Extended Bose–Hubbard model on the triangular lattice at fixed chemical potential: moment bootstrap

Each site of the infinite triangular lattice holds any number of bosons, n = b†b. A site has 6 neighbours.
H = −Σ_⟨ij⟩ (b_i†b_j + h.c.) + (3/2) Σ_⟨ij⟩ n_i n_j + 15 Σ n_i(n_i − 1) − 32 Σ n_i.
Bound e, the lowest energy per site over all particle numbers.

Bounds and proved ranges are rounded outwards (lower ends down, upper ends up). Gaps come from the rounded bounds.

For a first lower bound, dropping (b_i − b_j)†(b_i − b_j) ≥ 0 and n_i n_j ≥ 0 from every bond leaves 15n(n − 1) − 38n on each site. For n = 0, 1, 2, … this convex function starts 0, −38, −46, −24, 28, so e ≥ −46.

Trial states give the upper bounds −28.52 from a mean-field product with ⟨n⟩ = 1.21 and |⟨b⟩| = 0.77; −28.64 from a product of clusters of 4 sites.

The bootstrap works with the moments of a large periodic lattice's ground state, which stays a ground state when averaged over the space group, complex conjugation and the global phase. Let 1 be a neighbour of site 0, and average over the choices. Then
e = −32⟨n⟩ + 15⟨b†²b²⟩ − 6⟨b₀†b₁⟩ + (9/2)⟨n₀n₁⟩.
Minimizing this under constraints that the ground state obeys gives a lower bound. For any operators O, the matrix ⟨O†O′⟩ is positive (positivity), and ⟨[H, O]⟩ = 0 (stationarity). As no O can lower the energy, the matrix G(O, O′) = ½⟨O†[H, O′] + O′†[H, O]⟩ is positive too (stability). For example,
G(b, b) = 32⟨n⟩ − 30⟨b†²b²⟩ + 6⟨b₀†b₁⟩ − 9⟨n₀n₁⟩
G(b†, b†) = −32 + 37⟨n⟩ + 30⟨b†²b²⟩ − 6⟨b₀†b₁⟩ + 9⟨n₀n₁⟩
G(n, n) = 6⟨b₀†b₁⟩
G(b², b²) = 34⟨b†²b²⟩ − 60⟨b†³b³⟩ + 12⟨b₀†²b₀b₁⟩ − 18⟨b₀†²b₁†b₀²b₁⟩
G(b†b², b†b²) = 2⟨b†²b²⟩ − 58⟨b†³b³⟩ − 30⟨b†⁴b⁴⟩ + 12⟨b₀†²b₀b₁⟩ − 9⟨b₀†²b₁†b₀²b₁⟩ + 6⟨b₀†³b₀²b₁⟩ − 9⟨b₀†³b₁†b₀³b₁⟩
G(b†², b†²) = −68 + 260⟨n⟩ + 326⟨b†²b²⟩ + 60⟨b†³b³⟩ − 24⟨b₀†b₁⟩ + 72⟨n₀n₁⟩ − 12⟨b₀†²b₀b₁⟩ + 18⟨b₀†²b₁†b₀²b₁⟩
G(b, b†b²) = 2⟨b†²b²⟩ − 30⟨b†³b³⟩ + 6⟨b₀†²b₀b₁⟩ − 9⟨b₀†²b₁†b₀²b₁⟩

The first rung is positivity for the operators 1, b₀², b₀³, and b, b† and n on site 0 and its 6 neighbours. Later rungs add stationarity and stability, which grow with the moments in use, and these groups of operators with their adjoints (not counting any that the first rung has):
hops (12 operators): b_i†b_j, n_j on bonds at site 0
far (24 operators): b within two steps
cubics (62 operators): b_i, n_i b_i, n_i b_j, b_i†b_j² on the hops' bonds
pairs (25 operators): b_i², b_i b_j there
quartics (37 operators): b_i†²b_i², b_i†²b_i b_j, n_i n_j there
integers: ⟨O†(n₀ − m)(n₀ − m − 1)O′⟩ is positive, for m = 0…3 and O of degree 2 or less
Each dual certificate is checked in interval arithmetic. Its residual is controlled by a priori bounds ⟨b†ᵏbᵏ⟩ ≤ 2.3, 2.9, 2.4, 1.1, … for k = 1, 2, …, which follow from G(bᵏ, bᵏ) ≥ 0.

Each row keeps the earlier constraints. Where there was a choice, the first column shows the gap that each candidate would leave, and the best was taken. Gaps to −28.64 are relative to the size of the best trial state's hopping energy, which is 3.71.
gap if added | added | moments | largest matrix | e ≥ | gap | seconds (other candidates excluded)
– | first rung | 9 | 8 | −36.02 | 199% | 0.03
– | stationarity and stability | 24 | 8 | −36.02 | 199% | 0.03
hops 48%, far 199%, cubics 63%, pairs 199%, quartics 132%, integers 133% | hops | 82 | 20 | −30.43 | 48% | 0.08
far 48%, cubics 42%, pairs 46%, quartics 22%, integers 46% | quartics | 206 | 57 | −29.45 | 22% | 0.2
far 22%, cubics 20%, pairs 22%, integers 21% | cubics | 591 | 57 | −29.40 | 20% | 2
far 18%, pairs 20%, integers 19% | far | 858 | 57 | −29.32 | 18% | 5
pairs 18%, integers 18% | integers | 858 | 57 | −29.29 | 18% | 4
– | pairs | 859 | 57 | −29.29 | 18% | 5
The last rung has 41 stationarity equations. Its gap is 43% without stability, 26% without hops, 22% without quartics, 21% without cubics, 19% without far and still 18% without any one of integers, pairs or stationarity.

Some optimal moments of the first and last rungs follow. They are uncertified, and quantities at an optimum use their unrounded values. Extremizing a moment on the last rung, with the energy held below the best trial state's, proves a range for it. A dash marks a first-rung moment that isn't in e, or a range that wasn't calculated.
moment | first rung | last rung | proved range
⟨n⟩ | 1.36 | 1.23 | 1.06 to 1.35
⟨b†²b²⟩ | 0.49 | 0.52 | 0.18 to 0.79
⟨b₀†b₁⟩ | 1.36 | 0.73 | 0.35 to 0.92
⟨n₀n₁⟩ | 1.847 | 1.470 | –
⟨b†³b³⟩ | – | 0.029 | –
At the last optimum, G(b, b†b²)² ≤ G(b, b) G(b†b², b†b²) reads 1.08² ≤ 14.8 × 1.87. The density is strictly between 1 and 2, which excludes a Mott insulator of integer filling. In all, −29.29 ≤ e ≤ −28.64. Fitted to the last rung's moments, the operator A ≈ b₀ + 3n₀b₀ − 0.48 Σ_j b_j + 0.17n₀ Σ_j b_j − 0.35 Σ_j n_j b_j has ⟨A†A⟩ = 0.0012 before rounding, against 1.2 for its first term alone, so its square is a nearly tight constraint.

With stationarity, stability, hops, quartics and cubics added, at other chemical potentials:
coefficient of Σ n | e ≥ | trial state's e | ⟨n⟩
−17 | −13.54 | −12.90 | 0.81 to 1.05
−49/2 | −20.93 | −20.40 | 0.93 to 1.18
−79/2 | −39.60 | −38.58 | 1.26 to 1.65
−47 | −51.61 | −50.30 | 1.47 to 1.87